# A lower bound for every wave function made of electron pairs in fixed orbitals: two C–H σ bonds of the anion [NH-]C1=NCC1 with its C2–N3 bond stretched to 1.90 Å

The anion C₃H₅N₂⁻ (SMILES [NH-]C1=NCC1, with its heavy atoms numbered from the left), with its C2–N3 bond stretched from 1.34 to 1.90 Å. Bond lengths in Å: C4–H7 1.12; C4–H8 1.13. We keep 4 electrons in 4 localized RHF/6-31G orbitals, and freeze the other 34. Filled in the mean field: 1 = σ(C4–H7), 2 = σ(C4–H8). Empty: 3 = σ*(C4–H8), 4 = σ*(C4–H7).

H = Σ h_pq E_pq + ½ Σ (pq|rs) (E_pq E_rs − δ_qr E_ps), where E_pq = a†_p↑ a_q↑ + a†_p↓ a_q↓. It is defined by these rounded integrals, in units of 5 millihartree, with h_pq = h_qp and (pq|rs) = (qp|rs) = (rs|pq). Any others are zero.
h11 = −379, h22 = −379, h33 = −215, h44 = −215, h12 = −31, h13 = −12, h14 = −33, h23 = −33, h24 = −12, h34 = −10
(11|11) = 134, (11|22) = 79, (11|33) = 82, (11|44) = 124, (22|22) = 134, (22|33) = 124, (22|44) = 82, (33|33) = 124, (33|44) = 87, (44|44) = 124
(12|12) = 3, (13|13) = 4, (14|14) = 31, (23|23) = 31, (24|24) = 4, (34|34) = 5
(11|12) = 4, (11|13) = 1, (11|14) = −1, (11|23) = 19, (11|24) = 6, (11|34) = 3, (22|12) = 4, (22|13) = 6, (22|14) = 19, (22|23) = −1, (22|24) = 1, (22|34) = 3, (33|12) = 3, (33|13) = 5, (33|14) = 21, (33|23) = 2, (33|34) = 1, (44|12) = 3, (44|14) = 2, (44|23) = 21, (44|24) = 5, (44|34) = 1
(12|13) = 3, (12|14) = 2, (12|23) = 2, (12|24) = 3, (12|34) = 3, (13|14) = 1, (13|23) = −1, (13|24) = 3, (13|34) = 4, (14|23) = 9, (14|24) = −1, (14|34) = −1, (23|24) = 1, (23|34) = −1, (24|34) = 4

Proved bounds are rounded outwards, the gaps between them come from the printed numbers, and a number after “at most” is rounded up. Means, estimates and other approximate numbers below are rounded one at a time, so a list of them can miss its exact total in the last digit, and one that shows as zero may just be small.

Let E be the lowest energy of 4 electrons among states in which each of these orbitals is either empty or doubly occupied (seniority zero). They include perfect pairing, the antisymmetrized geminal power and pair coupled cluster in these orbitals, so a lower bound on E limits the expectation value of H in any of those wave functions.

## Pairs as hard-core bosons

Let b_p = a_p↓ a_p↑ and N_p = b_p†b_p, which is 0 or 1. The b of different orbitals commute, and b_p b_p† = 1 − N_p. On these states
H = Σ_p (2 h_pp + (pp|pp)) N_p + Σ_{p<q} (4 (pp|qq) − 2 K_pq) N_p N_q + Σ_{p<q} K_pq (b_p†b_q + b_q†b_p),
with K_pq = (pq|pq). Count departures from the mean-field state Φ by x_i = 1 − N_i for its filled orbitals and x_a = N_a for its empty ones. Then the first two sums are
D = −938 + 314 x1 + 314 x2 + 448 x3 + 448 x4 + 310 x1x2 − 320 x1x3 − 434 x1x4 − 434 x2x3 − 320 x2x4 + 338 x3x4

## A trial state

Moving a pair from i to a raises D by some Δ. If that were the only excitation, it would have the amplitude −t, with t = K/(Δ/2 + √(Δ²/4 + K²)), and would lower the energy by K t. These are the main ones.

| i → a | K | Δ | t | K t |
| --- | --- | --- | --- | --- |
| 1 → 3 | 4 | 442 | 0.009 | 0.04 |
| 1 → 4 | 31 | 328 | 0.0937 | 2.90 |
| 2 → 3 | 31 | 328 | 0.0937 | 2.90 |
| 2 → 4 | 4 | 442 | 0.009 | 0.04 |

Tuning the amplitudes numerically for the lowest energy gives
ψ = exp(−0.01 b3†b1 − 0.09 b4†b1 − 0.09 b3†b2 − 0.01 b4†b2) Φ.
Summing exactly over its 6 configurations gives ⟨x⟩ ≈ (0.008, 0.008, 0.008, 0.008). D has the mean −932.641 and the hops −11.199, both rounded up, so E ≤ −943.84.

## A nearly linear bound on D

The squares will need a positive multiple of each x, so first get rid of most of D's products. They are large, but they are nearly those of the square of the total charge. With y_i = −x_i and y_a = x_a, the sum Σ y is zero, so we may subtract (Σ λ_p y_p)(Σ y). That takes λ_p + λ_q from the coefficient of each y_p y_q, and λ_p from that of x_p, as x² = x. If every y_p y_q had the same coefficient, taking each λ to be half of it would remove them all. In general we tune the λ numerically for the best final bound, together with the bounds on the products that remain. That tuning allows the square of any combination of the b, or of the b†, and not only the simpler squares in the next section. Tuning the λ, with general squares and nothing rounded, reaches a lower bound of about −943.87 (computed, not proved). With
λ = (155, 155, 169, 169),
D = −938 + 159 x1 + 159 x2 + 279 x3 + 279 x4 + 4 x1x3 − 110 x1x4 − 110 x2x3 + 4 x2x4
Keep each positive product k_ia x_i x_a whose filled and empty orbitals are joined by a hop, and drop the other positive products. Bound each negative one by its own x, using x_p (1 − x_q) ≥ 0:
−110 x1x4 ≥ −55 x1 − 55 x4, −110 x2x3 ≥ −55 x2 − 55 x3
That leaves
D ≥ −938 + 104 x1 + 104 x2 + 224 x3 + 224 x4 + 4 x1x3 + 4 x2x4

## Squares that vanish to first order

To first order in its amplitudes, a state like ψ is annihilated by B_i = b_i† + Σ_a t_ia b_a† and by B_a = b_a + Σ_i t_ia b_i. Subtract Σ z_p B_p†B_p from H. Subtract the square of b_i†b_a + t_ia too, with the weight k_ia, which uses up a kept product and costs k_ia t_ia². That removes the hop between i and a exactly if t_ia = K_ia/(z_i + z_a + k_ia). The squares of the B also contain z_p x_p + r_p (1 − x_p), where r_p = Σ_q z_q t_pq², which we round up, and the r are what lowers the bound. A hop c between two filled or two empty orbitals becomes a square when |c| (x_p + x_q) is added, so that is taken from the x too. The z should be as large as all this allows. Subtracting μ Σ y trades the filled orbitals' coefficients against the empty ones'. The numerically tuned value μ = 59 leaves room for
z = (161.8, 161.8, 161.8, 161.8)
B1 = b1† + (4/327.6) b3† + (31/323.6) b4†
B2 = b2† + (31/323.6) b3† + (4/327.6) b4†
B3 = b3 + (4/327.6) b1 + (31/323.6) b2
B4 = b4 + (31/323.6) b1 + (4/327.6) b2

The squares' cross terms also change the hops between two filled or two empty orbitals, to c = K_pq − Σ_s z_s t_ps t_qs. The table below adds up their unrounded sizes for each orbital, and rounds up. The c are about
2.62 for 1–2, 4.62 for 3–4

| orbital | coefficient of x, with μ | z | r | sizes of its leftover hops | what is left |
| --- | --- | --- | --- | --- | --- |
| 1 | 163 | 161.8 | 1.509 | 2.63 | 0.079 |
| 2 | 163 | 161.8 | 1.509 | 2.63 | 0.079 |
| 3 | 165 | 161.8 | 1.509 | 4.63 | 0.079 |
| 4 | 165 | 161.8 | 1.509 | 4.63 | 0.079 |

No leftover is negative. The terms k t² add up to at most 0.002. Hence E ≥ −938 − 1.509 − 1.509 − 1.509 − 1.509 − 0.002 = −944.038.

The lower bound is at most 0.20 below the upper bound. Evaluating each nonnegative part in ψ shows where that slack lies.

| part | slack |
| --- | --- |
| the squares for the filled orbitals | 0.01 |
| the squares for the empty orbitals | 0.01 |
| the squares for the leftover hops | 0.14 |
| the squares of the b_i†b_a + t | 0.00 |
| the products that were dropped or bounded | 0.02 |
| the leftover terms in x, and rounding | 0.00 |
| rounding of the total and of the rows above | 0.02 |

## Putting the other hops to work

A hop K between two filled or two empty orbitals was paid for by the plain square of b_p + b_q or its adjoint, which doesn't vanish on ψ. Use the square of B_p + B_q instead. It pays for part of the main hops as well, and should win back up to about K Σ_s (t_ps + t_qs)².

| hop | K | estimated gain |
| --- | --- | --- |
| 1–2 | 3 | 0.07 |
| 3–4 | 5 | 0.12 |

Do this for 1–2 and 3–4. So subtract Σ Z_pq B_p†B_q, where the matrix Z has z on its diagonal and these K off it, and is positive definite. The amplitudes must now solve Σ_j Z_ij t_ja + Σ_b t_ib Z_ba + k_ia t_ia = K_ia, and r_p = Σ t_pq Z_qs t_sp. With μ = 60, take
z = (165.1, 165.1, 165.1, 165.1)
B1 = b1† + 0.0097 b3† + 0.0936 b4†
B2 = b2† + 0.0936 b3† + 0.0097 b4†
B3 = b3 + 0.0097 b1 + 0.0936 b2
B4 = b4 + 0.0936 b1 + 0.0097 b2

The squares' cross terms also change the hops between two filled or two empty orbitals, to c = K_pq − Z_pq − Σ t_ps Z_su t_uq. The table below adds up their unrounded sizes for each orbital, and rounds up. The c are about
−0.34 for 1–2, −0.33 for 3–4

| orbital | coefficient of x, with μ | z | r | sizes of its leftover hops | what is left |
| --- | --- | --- | --- | --- | --- |
| 1 | 164 | 165.1 | 1.472 | 0.35 | 0.022 |
| 2 | 164 | 165.1 | 1.472 | 0.35 | 0.022 |
| 3 | 164 | 165.1 | 1.468 | 0.33 | 0.038 |
| 4 | 164 | 165.1 | 1.468 | 0.33 | 0.038 |

No leftover is negative. Rounding the amplitudes leaves hops between filled and empty orbitals whose sizes add up to at most 0.051. The terms k t² add up to at most 0.001. Hence E ≥ −938 − 1.472 − 1.472 − 1.468 − 1.468 − 0.051 − 0.001 = −943.932.

The lower bound is at most 0.10 below the upper bound. Evaluating each nonnegative part in ψ shows where that slack lies.

| part | slack |
| --- | --- |
| the squares for the filled orbitals | 0.01 |
| the squares for the empty orbitals | 0.01 |
| the squares for the leftover hops | 0.01 |
| the squares of the b_i†b_a + t | 0.00 |
| the products that were dropped or bounded | 0.02 |
| the leftover terms in x, and rounding | 0.05 |

## Testing a natural-orbital functional

Piris's functional PNOF7 prescribes the means of x_p x_q and b_p†b_q directly, without a wave function. Pair the orbitals as 1–4 and 2–3, and let φ_p = √(⟨x_p⟩(1 − ⟨x_p⟩)). The two orbitals of a pair are excited together, with ⟨b_i†b_a⟩ = −φ_i. Orbitals of different pairs are excited independently, and yet have ⟨b_p†b_q⟩ = −φ_p φ_q. With ⟨x⟩ = 0.01 and 0.01 for the pairs, which is near its minimum, and 0 for any other orbital, its energy is about −944.09. That is below the bound, so no paired state has these means, and some part of the proof must be negative for them.

| part | value for PNOF7 |
| --- | --- |
| the squares for the filled orbitals | −0.09 |
| the squares for the empty orbitals | −0.14 |
| the squares for the leftover hops | 0.03 |
| the squares of the b_i†b_a + t | 0.00 |
| the products that were dropped or bounded | 0.00 |
| the leftover terms in x, and rounding | 0.05 |
| rounding of the total and of the rows above | −0.01 |

## Is the true ground state paired?

Now allow any state, and let E′ be the lowest energy of all. Diagonalizing numerically gives E′ ≈ −944.506. That is below the lower bound on E, which suggests that the answer is no, but isn't a proof.

H is small enough to diagonalize numerically, so we use the ground state and its energy to choose a short trial state, allowing up to six configurations and 20 determinants in all. For an upper bound, mix these configurations, where |↑↓20⟩ means a†_1↑ a†_2↓ a†_3↑ a†_3↓ acting on the vacuum, and so on:
φ1 = |2200⟩
φ2 = |2020⟩ + |0202⟩
φ3 = |↑↑↓↓⟩ − 2|↑↓↑↓⟩ + |↑↓↓↑⟩ + |↓↑↑↓⟩ − 2|↓↑↓↑⟩ + |↓↓↑↑⟩
φ4 = |↑↓20⟩ − |↓↑20⟩ + |↑↓02⟩ − |↓↑02⟩
The determinant |2200⟩ has the energy −2·379 − 2·379 + 134 + 134 + 4·79 − 2·3 = −938. By the Slater–Condon rules, the lower triangle of ⟨φi|H + 938|φj⟩ is
φ1: 0
φ2: 62, 656
φ3: 54, 72, 4260
φ4: 4, −80, 48, 1352
Take ψ′ = 100 φ1 − 9 φ2 − φ3 − φ4. Then ⟨ψ′|H + 938|ψ′⟩ = −64500 and ⟨ψ′|ψ′⟩ = 10178, so E′ ≤ −938 − 64500/10178 ≤ −944.33.

That is below the bound on E, so every paired wave function in these orbitals misses the true energy by at least 0.39.

## Result

So, rounding outwards, −943.94 ≤ E ≤ −943.84 is proved for this Hamiltonian. The window is 0.10 wide (about 0.50 millihartree), against the 5.84 by which the upper bound lies below the mean-field determinant. Diagonalizing in floating point gives E ≈ −943.86, which isn't part of the proof.

# The same method for 8 electrons in 7 orbitals of the molecule C=C(C=O)N=N

The molecule C₃H₄N₂O (SMILES C=C(C=O)N=N, with its heavy atoms numbered from the left). Bond lengths in Å: C1–C2 1.34; C3–O 1.20; C3–H9 1.10. We keep 8 electrons in 7 delocalized RHF/6-31G orbitals, named by their main parts, and freeze the other 36. Filled in the mean field: 1 = σ(C3–H9), 2 = π(C3–O) + π(C1–C2), 3 = p(O), 4 = π(C3–O) − π(C1–C2). Empty: 5 = π*(C1–C2) − π*(C3–O), 6 = π*(C1–C2) + π*(C3–O), 7 = σ*(C3–H9). Only h_pp and the Coulomb and exchange integrals are kept, as no others matter below.

H = Σ h_pq E_pq + ½ Σ (pq|rs) (E_pq E_rs − δ_qr E_ps), where E_pq = a†_p↑ a_q↑ + a†_p↓ a_q↓. It is defined by these rounded integrals, in units of 10 millihartree, with h_pq = h_qp and (pq|rs) = (qp|rs) = (rs|pq). Any others are zero.
h11 = −331, h22 = −324, h33 = −332, h44 = −235, h55 = −246, h66 = −236, h77 = −231
(11|11) = 62, (11|22) = 38, (11|33) = 40, (11|44) = 24, (11|55) = 32, (11|66) = 35, (11|77) = 60, (22|22) = 47, (22|33) = 48, (22|44) = 30, (22|55) = 37, (22|66) = 37, (22|77) = 36, (33|33) = 65, (33|44) = 27, (33|55) = 35, (33|66) = 33, (33|77) = 36, (44|44) = 38, (44|55) = 35, (44|66) = 36, (44|77) = 23, (55|55) = 38, (55|66) = 38, (55|77) = 31, (66|66) = 41, (66|77) = 34, (77|77) = 63
(12|12) = 2, (13|13) = 9, (15|15) = 1, (16|16) = 2, (17|17) = 14, (23|23) = 2, (24|24) = 8, (25|25) = 9, (26|26) = 7, (27|27) = 1, (34|34) = 1, (35|35) = 1, (36|36) = 1, (37|37) = 4, (45|45) = 8, (46|46) = 8, (56|56) = 14, (57|57) = 1, (67|67) = 2

Let E be the lowest energy of 8 electrons among states in which each of these orbitals is either empty or doubly occupied (seniority zero).

## Pairs as hard-core bosons

On these states
H = Σ_p (2 h_pp + (pp|pp)) N_p + Σ_{p<q} (4 (pp|qq) − 2 K_pq) N_p N_q + Σ_{p<q} K_pq (b_p†b_q + b_q†b_p),
with K_pq = (pq|pq). Count departures from the mean-field state Φ by x_i = 1 − N_i for its filled orbitals and x_a = N_a for its empty ones. Then the first two sums are
D = −1448 + 214 x1 + 161 x2 + 163 x3 + 126 x4 + 64 x5 + 97 x6 + 183 x7 + 148 x1x2 + 142 x1x3 + 96 x1x4 − 126 x1x5 − 136 x1x6 − 212 x1x7 + 188 x2x3 + 104 x2x4 − 130 x2x5 − 134 x2x6 − 142 x2x7 + 106 x3x4 − 138 x3x5 − 130 x3x6 − 136 x3x7 − 124 x4x5 − 128 x4x6 − 92 x4x7 + 124 x5x6 + 122 x5x7 + 132 x6x7

## A trial state

Of the eleven excitations with a nonzero K, we keep only the ten with the largest t.

| i → a | K | Δ | t | K t |
| --- | --- | --- | --- | --- |
| 1 → 5 | 1 | 152 | 0.007 | 0.01 |
| 1 → 6 | 2 | 175 | 0.011 | 0.02 |
| 1 → 7 | 14 | 185 | 0.075 | 1.05 |
| 2 → 5 | 9 | 95 | 0.094 | 0.85 |
| 2 → 6 | 7 | 124 | 0.056 | 0.39 |
| 3 → 5 | 1 | 89 | 0.011 | 0.01 |
| 3 → 6 | 1 | 130 | 0.008 | 0.01 |
| 3 → 7 | 4 | 210 | 0.019 | 0.08 |
| 4 → 5 | 8 | 66 | 0.1195 | 0.96 |
| 4 → 6 | 8 | 95 | 0.084 | 0.67 |

Tuning the amplitudes numerically for the lowest energy gives
ψ = exp(−0.01 b6†b1 − 0.07 b7†b1 − 0.08 b5†b2 − 0.04 b6†b2 − 0.01 b5†b3 − 0.02 b7†b3 − 0.1 b5†b4 − 0.07 b6†b4) Φ.
Summing exactly over its 29 configurations gives ⟨x⟩ ≈ (0.005, 0.008, 0.000, 0.015, 0.016, 0.007, 0.005). D has the mean −1445.08 and the hops −6.34, both rounded up, so E ≤ −1451.42.

## A nearly linear bound on D

With y_i = −x_i and y_a = x_a, the sum Σ y is zero, so we may subtract (Σ λ_p y_p)(Σ y). Tuning the λ, with general squares and nothing rounded, reaches a lower bound of about −1451.84 (computed, not proved). With
λ = (69, 76, 73, 28, 57, 67, 65),
D = −1448 + 145 x1 + 85 x2 + 90 x3 + 98 x4 + 7 x5 + 30 x6 + 118 x7 + 3 x1x2 − x1x4 − 78 x1x7 + 39 x2x3 + 3 x2x5 + 9 x2x6 − x2x7 + 5 x3x4 − 8 x3x5 + 10 x3x6 + 2 x3x7 − 39 x4x5 − 33 x4x6 + x4x7
Keep each positive product k_ia x_i x_a whose filled and empty orbitals are joined by a hop, and drop the other positive products. Bound each negative one by its own x, using x_p (1 − x_q) ≥ 0:
−x1x4 ≥ −x1, −78 x1x7 ≥ −53 x1 − 25 x7, −x2x7 ≥ −x7, −8 x3x5 ≥ −8 x3, −39 x4x5 ≥ −26 x4 − 13 x5, −33 x4x6 ≥ −33 x6
That leaves
D ≥ −1448 + 91 x1 + 85 x2 + 82 x3 + 72 x4 − 6 x5 − 3 x6 + 92 x7 + 3 x2x5 + 9 x2x6 + 10 x3x6 + 2 x3x7

## Squares that vanish to first order

Subtract Σ z_p B_p†B_p from H. Subtract the square of b_i†b_a + t_ia too, with the weight k_ia, which uses up a kept product and costs k_ia t_ia². That removes the hop between i and a exactly if t_ia = K_ia/(z_i + z_a + k_ia). The numerically tuned value μ = −42 leaves room for
z = (39.1, 33.1, 28.6, 23.3, 23.6, 25.3, 131.4)
B1 = b1† + (1/62.7) b5† + (2/64.4) b6† + (14/170.5) b7†
B2 = b2† + (9/59.7) b5† + (7/67.4) b6† + (1/164.5) b7†
B3 = b3† + (1/52.2) b5† + (1/63.9) b6† + (4/162) b7†
B4 = b4† + (8/46.9) b5† + (8/48.6) b6†
B5 = b5 + (1/62.7) b1 + (9/59.7) b2 + (1/52.2) b3 + (8/46.9) b4
B6 = b6 + (2/64.4) b1 + (7/67.4) b2 + (1/63.9) b3 + (8/48.6) b4
B7 = b7 + (14/170.5) b1 + (1/164.5) b2 + (4/162) b3

The squares' cross terms also change the hops between two filled or two empty orbitals, to c = K_pq − Σ_s z_s t_ps t_qs. The table below adds up their unrounded sizes for each orbital, and rounds up. The c are about
1.80 for 1–2, 8.71 for 1–3, −0.19 for 1–4, 1.87 for 2–3, 6.96 for 2–4, 0.86 for 3–4, 12.80 for 5–6, 0.90 for 5–7, 1.87 for 6–7

| orbital | coefficient of x, with μ | z | r | sizes of its leftover hops | what is left |
| --- | --- | --- | --- | --- | --- |
| 1 | 49 | 39.1 | 0.917 | 10.71 | 0.107 |
| 2 | 43 | 33.1 | 0.815 | 10.63 | 0.085 |
| 3 | 40 | 28.6 | 0.095 | 11.45 | 0.045 |
| 4 | 30 | 23.3 | 1.373 | 8.02 | 0.053 |
| 5 | 36 | 23.6 | 1.451 | 13.71 | 0.141 |
| 6 | 39 | 25.3 | 1.034 | 14.67 | 0.064 |
| 7 | 134 | 131.4 | 0.283 | 2.78 | 0.103 |

No leftover is negative. The terms k t² add up to at most 0.169. Hence E ≥ −1448 − 0.917 − 0.815 − 0.095 − 1.373 − 1.451 − 1.034 − 0.283 − 0.169 = −1454.137.

The lower bound is at most 2.72 below the upper bound.

| part | slack |
| --- | --- |
| the squares for the filled orbitals | 0.69 |
| the squares for the empty orbitals | 0.64 |
| the squares for the leftover hops | 1.03 |
| the squares of the b_i†b_a + t | 0.06 |
| the products that were dropped or bounded | 0.29 |
| the leftover terms in x, and rounding | 0.01 |

## Putting the other hops to work

A hop K between two filled or two empty orbitals was paid for by the plain square of b_p + b_q or its adjoint, which doesn't vanish on ψ. Use the square of B_p + B_q instead.

| hop | K | estimated gain |
| --- | --- | --- |
| 1–2 | 2 | 0.11 |
| 1–3 | 9 | 0.13 |
| 2–3 | 2 | 0.09 |
| 2–4 | 8 | 1.40 |
| 3–4 | 1 | 0.07 |
| 5–6 | 14 | 2.53 |
| 5–7 | 1 | 0.07 |
| 6–7 | 2 | 0.11 |

Do this for 1–3, 2–4 and 5–6, and skip any hop whose estimate is under 5% of the largest. So subtract Σ Z_pq B_p†B_q, where the matrix Z has z on its diagonal and these K off it, and is positive definite. The amplitudes must now solve Σ_j Z_ij t_ja + Σ_b t_ib Z_ba + k_ia t_ia = K_ia, and r_p = Σ t_pq Z_qs t_sp. With μ = −39, take
z = (50.5, 42.1, 39.9, 32, 32.2, 33.9, 128.5)
B1 = b1† + 0.0072 b5† + 0.0217 b6† + 0.0772 b7†
B2 = b2† + 0.0965 b5† + 0.0575 b6† + 0.0059 b7†
B3 = b3† + 0.0115 b5† + 0.0077 b6† + 0.0194 b7†
B4 = b4† + 0.0919 b5† + 0.0949 b6† − 0.0003 b7†
B5 = b5 + 0.0072 b1 + 0.0965 b2 + 0.0115 b3 + 0.0919 b4
B6 = b6 + 0.0217 b1 + 0.0575 b2 + 0.0077 b3 + 0.0949 b4
B7 = b7 + 0.0772 b1 + 0.0059 b2 + 0.0194 b3 − 0.0003 b4

The squares' cross terms also change the hops between two filled or two empty orbitals, to c = K_pq − Z_pq − Σ t_ps Z_su t_uq. The table below adds up their unrounded sizes for each orbital, and rounds up. The c are about
1.84 for 1–2, −0.21 for 1–3, −0.13 for 1–4, 1.91 for 2–3, −0.67 for 2–4, 0.92 for 3–4, −0.64 for 5–6, 0.93 for 5–7, 1.88 for 6–7

| orbital | coefficient of x, with μ | z | r | sizes of its leftover hops | what is left |
| --- | --- | --- | --- | --- | --- |
| 1 | 52 | 50.5 | 0.788 | 2.18 | 0.108 |
| 2 | 46 | 42.1 | 0.572 | 4.43 | 0.042 |
| 3 | 43 | 39.9 | 0.058 | 3.04 | 0.118 |
| 4 | 33 | 32 | 0.822 | 1.72 | 0.102 |
| 5 | 33 | 32.2 | 0.814 | 1.57 | 0.044 |
| 6 | 36 | 33.9 | 0.544 | 2.53 | 0.114 |
| 7 | 131 | 128.5 | 0.345 | 2.81 | 0.035 |

No leftover is negative. Rounding the amplitudes leaves hops between filled and empty orbitals whose sizes add up to at most 0.024. The terms k t² add up to at most 0.06. Hence E ≥ −1448 − 0.788 − 0.572 − 0.058 − 0.822 − 0.814 − 0.544 − 0.345 − 0.024 − 0.06 = −1452.027.

The lower bound is at most 0.61 below the upper bound.

| part | slack |
| --- | --- |
| the squares for the filled orbitals | 0.08 |
| the squares for the empty orbitals | 0.08 |
| the squares for the leftover hops | 0.11 |
| the squares of the b_i†b_a + t | 0.01 |
| the products that were dropped or bounded | 0.29 |
| the leftover terms in x, and rounding | 0.03 |
| rounding of the total and of the rows above | 0.01 |

## Testing a natural-orbital functional

Piris's functional PNOF7 prescribes the means of x_p x_q and b_p†b_q directly, without a wave function. Pair the orbitals as 1–7, 2–6 and 4–5, and let φ_p = √(⟨x_p⟩(1 − ⟨x_p⟩)). With ⟨x⟩ = 0.007, 0.014 and 0.034 for the pairs, which is near its minimum, and 0 for any other orbital, its energy is about −1451.48. That is above the proved bound, so this test doesn't rule these means out.

## Result

So, rounding outwards, −1452.03 ≤ E ≤ −1451.42 is proved for this Hamiltonian. The window is 0.61 wide (about 6.1 millihartree), against the 3.42 by which the upper bound lies below the mean-field determinant. Diagonalizing in floating point gives E ≈ −1451.45, which isn't part of the proof.